Quantum Max Cut on a graph with 10 vertices and 18 edges

On 10 qubits, hᵢⱼ = (1 − SWAPᵢⱼ)/2 projects on a singlet. Bound the top eigenvalue λ of Σ hᵢⱼ over the 18 edges 1–2, 1–5, 1–10, 2–3, 2–7, 3–4, 3–9, 4–5, 4–6, 4–8, 5–6, 5–9, 6–7, 6–10, 7–8, 8–9, 8–10, 9–10.

Bounds are rounded outwards (lower ones down, upper ones up). Percentages come from the printed bounds, and the share of λ that the matching achieves is rounded down.

Any state's score bounds λ from below. A maximum cut, {1,4,7,9,10} | {2,3,5,6,8}, misses 1–10, 2–3, 5–6, 9–10, and scores 14/2 as a product state. Singlets on the matching 1–10, 2–7, 3–9, 4–8, 5–6 leave 1/4 on the other edges, and score 5 + 13/4 = 8.25.

From above, a star of d edges has Σh ≤ (d+1)/2, so the positive parts of 2⟨h⟩ − 1 form a fractional matching. Its dual, yᵢ + yⱼ ≥ 1 with y = 1/2 on every vertex, gives λ ≤ (18 + 5)/2 = 11.5.

Squares of Hermitian operators are nonnegative, and expand by h² = h and {hᵢⱼ, hᵢₖ} = (hᵢⱼ + hᵢₖ − hⱼₖ)/2. Images are under the 6 symmetries generated by (1 3 7)(4 6 5)(8 10 9) and (1 7)(4 9)(5 8)(6 10).
  (2 − (h₁,₂ + h₁,₅ + h₁,₁₀))² = 4 − 2(h₁,₂ + h₁,₅ + h₁,₁₀) − 0.5(h₂,₅ + h₂,₁₀ + h₅,₁₀), weight 72, 3 images
  (2 − (h₁,₂ + h₂,₃ + h₂,₇))² = 4 − 2(h₁,₂ + h₂,₃ + h₂,₇) − 0.5(h₁,₃ + h₁,₇ + h₃,₇), weight 48
  (8 − 3(h₁,₅ + h₄,₅ + h₅,₆) − 4h₅,₉)² = 64 − 24(h₁,₅ + h₄,₅ + h₅,₆) − 30h₅,₉ − 4.5(h₁,₄ + h₁,₆ + h₄,₆) − 6(h₁,₉ + h₄,₉ + h₆,₉), weight 4, 6 images
  (3 − 2(h₄,₅ + h₄,₆ + h₅,₆))² = 9 − 6(h₄,₅ + h₄,₆ + h₅,₆), weight 5, 2 images
The weighted sum is ≥ 0, with constant 3×72×4 + 48×4 + 6×4×64 + 2×5×9 = 2682. Dropping non-edges, each coefficient of −h should reach 240:
  1–2, 2–3, 2–7: 72×2 + 48×2 = 240
  1–5, 1–10, 3–4, 3–9, 6–7, 7–8: 72×2 + 4×24 = 240
  4–5, 4–6, 5–6, 8–9, 8–10, 9–10: 2×4×24 + 4×4.5 + 5×6 = 240
  4–8, 5–9, 6–10: 2×4×30 = 240
So λ ≤ 2682/240 = 11.175.

Diagonalization certifies 9.75747 ≤ λ ≤ 9.75748. Measured from the lower end, the stars are 18% off and these squares 15%. At level k of a hierarchy, a semidefinite program finds the best sum of squares of degree-k polynomials in Paulis or swaps:
  Pauli level 1 (10 moments): λ ≤ 13.7552, 41% off
  swap level 1 (126 moments): λ ≤ 10.2333, 4.9% off
  Pauli level 2 (126 moments, 0.1 s): λ ≤ 9.9854, 2.3% off
  swap level 1 plus products of two edges (566 moments, 1 s): λ ≤ 9.75748, <0.001% off

Uncertified ⟨h⟩ at swap level 1 (in brackets, one of several top eigenstates, symmetrized), for one edge of each symmetry class: 0.58 (0.52) on 1–2, 0.63 (0.59) on 1–5, 0.46 (0.43) on 4–5, 0.65 (0.68) on 4–8. The relaxation puts 12.004 on the 36 pairs within {1,3…10}, where a total spin ≥ 1/2 allows (9 − 1)(9 + 3)/8 = 12. That constraint alone gains almost nothing.

Total spin 5 scores 0. For each lower total spin S, the top eigenvalue, and its bound from swap level 1 with ⟨hS²⟩ = S(S+1)⟨h⟩ imposed:
  S = 4, irrep [9,1], dimension 10 − 1 = 9: x/2 ≈ 3.230, where x³ − 13x² + 52x − 63 = 0; bound 3.331
  S = 3, irrep [8,2], dimension 45 − 10 = 35: 5.832; bound 6.183
  S = 2, irrep [7,3], dimension 120 − 45 = 75: 7.877; bound 8.301
  S = 1, irrep [6,4], dimension 210 − 120 = 90: 9.270; bound 9.685
  S = 0, irrep [5,5], dimension 252 − 210 = 42: 9.757; bound 10.158
Only S = 0 has a bound reaching λ.

By the printed squares alone, the matching achieves 8.25/11.175 ≥ 73.8% of λ.